Counting the levels of AlH¹³⁺ under −4.5 at R = 4

An electron in ℝ³ has H = −½Δ − 13/r_A − 1/r_B in atomic units, with A and B fixed 4 apart. How many states, not counting spin, lie below E = −4.5?

Intervals for energies are rounded outwards (lower ends down, upper ends up). The percentage comes from the printed numbers.

The united atom, of charge 14, has n < 14/3 there, or 1 + 4 + 9 + 16 = 30 states. The classical phase space holds 29.7. None of this is a proof.

With ξ = (r_A+r_B)/4, η = (r_B−r_A)/4 and axial angular momentum ±m, 2r_Ar_B(H + 4.5) splits into
X = −∂(ξ²−1)∂ + m²/(ξ²−1) + 36(ξ²−1) − 56ξ and Y = −∂(1−η²)∂ + m²/(1−η²) + 36(1−η²) − 48η.
Its positive prefactor keeps the number of negative directions, so each pair of eigenvalues with αᵢ + βⱼ < 0 is one level under −4.5, whose united-atom name has l = j+m and n = i+l+1. On Laguerre and Legendre series X and Y are diagonal plus squares. Dropping all squares gives αᵢ ≥ 12(2i+m+1) − m²/4 − 658/9 and βⱼ ≥ l(l+1) − 48. Keeping the squares among the first N and L coefficients raises these floors, and setting the other coefficients to zero gives ceilings. That brackets the number of levels at each m:
N | L | m=0 | m=1 | m=2 | m=3 | m≥4 | states | time
0 | 0 | 0–37 | 0–27 | 0–19 | 0–12 | 0–10 | 0–173 | 1 ms
2 | 3 | 3–31 | 3–19 | 2–12 | 1–5 | 0–2 | 15–107 | 7 ms
3 | 5 | 6–22 | 5–13 | 3–6 | 1 | 0 | 24–62 | 7 ms
4 | 7 | 9–15 | 6–7 | 3 | 1 | 0 | 29–37 | 9 ms
5 | 9 | 10–11 | 6 | 3 | 1 | 0 | 30–31 | 10 ms
6 | 12 | 10 | 6 | 3 | 1 | 0 | 30 | 10 ms

Here are the eigenvalues, each certified to a unit in its last place, and the last β with which each α has a negative sum. All of them grow with m, so the first empty m ends the list.
m = 0: α = −48.4, −29.5, −6.0, 21.0, 51.2, …; β = −33.3, −5.3, 19.2, 39.4, 51.6, …. −48.4 pairs up to 39.4 (1sσ to 4fσ); −29.5 pairs up to 19.2 (2sσ to 4dσ); −6.0 pairs up to −5.3 (3sσ, 4pσ); 21.0 pairs up to −33.3 (4sσ).
m = 1: α = −40.3, −18.8, 6.6, 35.3, …; β = −18.5, 7.9, 30.5, 48.1, …. −40.3 pairs up to 30.5 (2pπ to 4fπ); −18.8 pairs up to 7.9 (3pπ, 4dπ); 6.6 pairs up to −18.5 (4pπ).
m = 2: α = −31.8, −8.1, 19.1, …; β = −3.4, 21.4, 42.0, …. −31.8 pairs up to 21.4 (3dδ, 4fδ); −8.1 pairs up to −3.4 (4dδ).
m = 3: α = −23.1, 2.7, …; β = 12.0, 35.1, …. −23.1 pairs up to 12.0 (4fφ).
m = 4: α = −14.1, …; β = 27.7, …. No sum is negative.
That makes exactly 10 + 2×(6 + 3 + 1) = 30 states.

The last level in is 4sσ, in [−5.47, −5.46], and the first out is 5gσ, in [−4.03, −4.02]. Phase space was 1.0% too low.

At R = 2, X's last terms become 9(ξ²−1) − 28ξ, and Y's 9(1−η²) − 24η.
m = 0: α = −27.6, −19.6, −7.5, 7.6, 25.3, …; β = −15.6, 0.3, 13.2, 22.1, 28.1, …. −27.6 pairs up to 22.1 (1sσ to 4fσ); −19.6 pairs up to 13.2 (2sσ to 4dσ); −7.5 pairs up to 0.3 (3sσ, 4pσ); 7.6 pairs up to −15.6 (4sσ).
m = 1: α = −25.4, −14.6, −0.8, 15.7, …; β = −6.8, 7.7, 19.1, 27.7, …. −25.4 pairs up to 19.1 (2pπ to 4fπ); −14.6 pairs up to 7.7 (3pπ, 4dπ); −0.8 pairs up to −6.8 (4pπ).
m = 2: α = −22.6, −9.7, 5.7, …; β = 2.3, 15.7, 26.5, …. −22.6 pairs up to 15.7 (3dδ, 4fδ); −9.7 pairs up to 2.3 (4dδ).
m = 3: α = −19.4, −4.8, …; β = 12.0, 24.8, …. −19.4 pairs up to 12.0 (4fφ).
m = 4: α = −15.9, …; β = 22.6, …. No sum is negative.
That makes exactly 10 + 2×(6 + 3 + 1) = 30 states.

At R = 8, X's last terms become 144(ξ²−1) − 112ξ, and Y's 144(1−η²) − 96η.
m = 0: α = −92.0, −49.3, −2.2, 48.7, 103.1, …; β = −69.2, −17.2, 31.1, 75.2, 114.3, …. −92.0 pairs up to 75.2 (1sσ to 4fσ); −49.3 pairs up to 31.1 (2sσ to 4dσ); −2.2 pairs up to −17.2 (3sσ, 4pσ); 48.7 pairs up to −69.2 (4sσ).
m = 1: α = −71.8, −26.8, 22.3, 75.0, …; β = −42.2, 8.0, 54.3, 96.0, …. −71.8 pairs up to 54.3 (2pπ to 4fπ); −26.8 pairs up to 8.0 (3pπ, 4dπ); 22.3 pairs up to −42.2 (4pπ).
m = 2: α = −51.4, −4.2, 46.8, …; β = −15.2, 33.2, 77.4, …. −51.4 pairs up to 33.2 (3dδ, 4fδ); −4.2 pairs up to −15.2 (4dδ).
m = 3: α = −30.9, 18.4, …; β = 12.0, 58.5, …. −30.9 pairs up to 12.0 (4fφ).
m = 4: α = −10.2, …; β = 39.3, …. No sum is negative.
That makes exactly 10 + 2×(6 + 3 + 1) = 30 states.